Hydrogen in a lens-shaped cavity and an electric field

Hard paraboloids keep an electron to r + z < 3 and r − z < 6, with H = −½∇² − 1/r − 0.2z, in atomic units. Enclose E, the lowest level with L_z = 0, in the 3D continuum.

Bounds are rounded outwards (lower ones down, upper ones up), as are the least and greatest ratios before they are added. Gaps come from the printed numbers.

The cavity runs from z = −3 to 1.5, so the free atom gives E ≥ −0.5 − 0.3.

With ξ = r + z, η = r − z and ψ = f(ξ)g(η), r(H − ε)ψ/ψ = α(ξ) + β(η) − 1, where
  αf = −ξf″ − f′ + (−0.05ξ² − ½εξ)f,
  βg = −ηg″ − g′ + (0.05η² − ½εη)g.
For positive f and g that vanish at the wall, min α + min β ≥ 1 proves E ≥ ε, and max α + max β ≤ 1 proves E ≤ ε, since (H − ε)ψ/ψ then has one sign (Barta). Put ξ = 3t in f and η = 6t in g, with derivatives in t from now on. When a quotient's numerator and denominator are expanded in t^j(1 − t)^(n − j), it is a weighted mean of the ratios of their coefficients.

At ε = −0.4:
  3αf = −t f″ − f′ + (1.8t − 1.35t²)f, and a finite α needs f″(1) = −f′(1),
  f = (1 − t)(7 − 5t + 3t² − t³) = 7 − 12t + 8t² − 4t³ + t⁴,
  α = (12 − 7.4t − 2.45t² + 12.15t³ − 5.85t⁴ + 1.35t⁵)/[3(7 − 5t + 3t² − t³)],
  with ratios 12/21 ≈ 0.5714, 52.6/90 ≈ 0.5844, 87.95/159 ≈ 0.5531, 80.4/144 ≈ 0.5583, 41.5/66 ≈ 0.6288, 9.8/12 ≈ 0.8167.
  15βg = −2.5t g″ − 2.5g′ + (18t + 27t²)g, and a finite β needs g″(1) = −g′(1),
  g = (1 − t)(10 − 17t + 11t² − 2t³) = 10 − 27t + 28t² − 13t³ + 2t⁴,
  β = (67.5 − 32.5t + 44t² − 261t³ + 261t⁴ − 54t⁵)/[15(10 − 17t + 11t² − 2t³)],
  with ratios 67.5/150 ≈ 0.4500, 305/495 ≈ 0.6162, 589/645 ≈ 0.9132, 351/435 ≈ 0.8069, 78.5/165 ≈ 0.4758, 25/30 ≈ 0.8333.
Since 0.553 + 0.450 > 1, E ≥ −0.4.

At ε = −0.1:
  αf = −(1/3)t f″ − (1/3)f′ + (0.15t − 0.45t²)f,
  f = (1 − t)(3 − t) = 3 − 4t + t²,
  α = (4/3 + 0.45t − 1.5t² + 0.45t³)/(3 − t),
  with ratios (4/3)/3 ≈ 0.4444, 4.45/8 ≈ 0.5563, 3.4/7 ≈ 0.4857, (11/15)/2 ≈ 0.3667.
  15βg = −2.5t g″ − 2.5g′ + (4.5t + 27t²)g,
  g = (1 − t)(8 − 12t + 6t² + 2t³ − 3t⁴ + t⁵) = 8 − 20t + 18t² − 4t³ − 5t⁴ + 4t⁵ − t⁶,
  β = (50 − 94t + 122t² − 137t³ + 81t⁴ + 40.5t⁵ − 76.5t⁶ + 27t⁷)/[15(8 − 12t + 6t² + 2t³ − 3t⁴ + t⁵)],
  with ratios 50/120 ≈ 0.4167, 256/660 ≈ 0.3879, 608/1530 ≈ 0.3974, 813/1980 ≈ 0.4106, 623/1575 ≈ 0.3956, 321.5/780 ≈ 0.4122, 95.5/225 ≈ 0.4244, 13/30 ≈ 0.4333.
Since 0.557 + 0.434 < 1, E ≤ −0.1.

Polynomials fitted to flatten α and β do better, and are checked exactly. Numerical solutions guide the fits and each ε. The ranges are taken at ε ≈ E, and gaps are relative to the free level's binding 1/2. Degrees 2 and 3 gave no enclosure.
degree | range of α | range of β | lower | upper | relative gap | seconds
4 | 0.019 | 0.11 | −0.39 | −0.15 | 0.48 | 0.1
6 | 2.3e-4 | 0.0044 | −0.2493 | −0.2430 | 0.013 | 0.1
8 | 1.2e-6 | 5.6e-5 | −0.246979 | −0.246902 | 1.5e-4 | 0.2
11 | 3.9e-10 | 4.5e-8 | −0.246935095 | −0.246935033 | 1.2e-7 | 0.2
α and β approach the separation constants 0.5268 and 0.4732 (uncertified).

Varying the coefficient of z:
coefficient of z | lower | upper
0.2 | −0.40485 | −0.40484
0 | −0.30897 | −0.30896
−0.2 | −0.24694 | −0.24693
−0.4 | −0.21029 | −0.21028
E is concave in that coefficient, so at −0.2 the chords give −0.32 ≤ ⟨z⟩ ≤ −0.18.